Ground state of 18 particles with the inverse-cube repulsion 1/r³ on an open cylinder

18 identical classical particles lie on the cylinder ρ = 1, 0 ≤ z ≤ 1 (ρ is the distance from the z axis). Each of the 153 pairs adds v = 1/r³, with r the straight-line distance. Enclose the lowest energy E₀ over all configurations.

Bounds, including the cost of any other n, are rounded outwards (lower ones down, upper ones up). Gaps come from the printed bounds.

The tangent in r² at r = 1.63 gives v ≥ 0.57726 − 0.13037r² (rounded outwards). All points lie in a ball of squared radius 1.25, so Σ_pairs r² ≤ 405, and E₀ ≥ 35.5. A regular 18-gon at ρ = 1 has the distances 0.347, 0.684, 1, 1.286, 1.532, 1.732, 1.879, 1.97, 2. Unrounded, they give v = 23.9, 3.12, 1.00, 0.471, 0.278, 0.192, 0.151, 0.131, 0.125, so E₀ ≤ 528.

The best of 600 numerical descents (point group D9d), with its particles grouped by place on the meridian, and with distances and energies from the unrounded positions:
particles | ρ | z | azimuths φ (°) | nearest r | Σv within
9 | 1 | 0 | 0 40 80 120 160 200 240 280 320 | 0.684 | 35.265
9 | 1 | 1 | 20 60 100 140 180 220 260 300 340 | 0.684 | 35.265
Pairs between rows add 27.147. The total, verified and rounded up, gives E₀ ≤ 97.677.

Let K(x, x′) = Σ_m K_m(s, s′) cos m(φ − φ′), s being the place on the meridian. If each K_m is a positive semidefinite form in a few functions of s, then Σ_ij K, with i = j included, is a sum of squares. Subtracting it and sharing the one-body terms among the pairs gives E₀ ≥ 153 min [v − 2K(x, x′) + W(x) + W(x′)] with W = −K(x, x)/17. With functions adapted to the trial configuration above, a semidefinite program picks K at sampled positions, and the minimum is then bounded rigorously on small cells that cover all positions. Its dual, the relaxed optimum, is a pair distribution that no configuration need have. The table gives its (uncertified) particle count and mean z in zones cut midway between the rows above. Gaps are relative to 18a|v′(a)| = 169, with a = 0.684 the median nearest distance.
functions for m = 0, 1, … | relaxed optimum | lower bound | gap | seconds
3 2 1 1 | 9.03 at ≈0, 8.97 at 1 | 55.4 | 25% | 6.1
4 2 2 2 2 1 | 9.07 at 0.02, 8.93 at 0.98 | 81.9 | 9.3% | 6.8
5 4 3 3 3 2 2 2 | 9 at 0.03, 9 at 0.97 | 95.92 | 1.0% | 9.0
6 5 5 5 5 4 4 4 3 2 2 1 | 9 at ≈0, 9 at 1 | 97.659 | 0.011% | 11

A harmonic costs nothing on a thin ring where its own sum vanishes. On the trial's first row of 9, the unrounded angles give Σ_ij cos m(φ − φ′) = 0, 0, 0, 0, 0, 0, 0, 0, 81, 0, 0 for m = 1 to 11. Most of the best kernel's gap of 0.018 is lost in passing from sampled positions to whole cells.

The number n of particles with z < 0.5 is 9 in the trial and 9 in the best kernel's relaxed optimum. Once n is fixed, pairs with two, one or no particles there can have separate minima. For n = 9 a new kernel gives 36 × 0.629347 + 81 × 0.647109 + 36 × 0.627594 ≥ 97.665. One more kernel is made for n = 0 to 8 together and one for n = 10 to 18 together (26 s in all), and each n takes the best bound from any kernel, the earlier ones included:
n | E, at least
0 to 6 | 104.020
7 | 101.779
8 | 99.468
9 | 97.665
10 | 99.387
11 | 101.706
12 to 18 | 103.956
Every ground state thus has n = 9, and any other n costs at least 1.7 more. In all, 97.665 ≤ E₀ ≤ 97.677, a gap of 0.0071% against the tangent's 37%.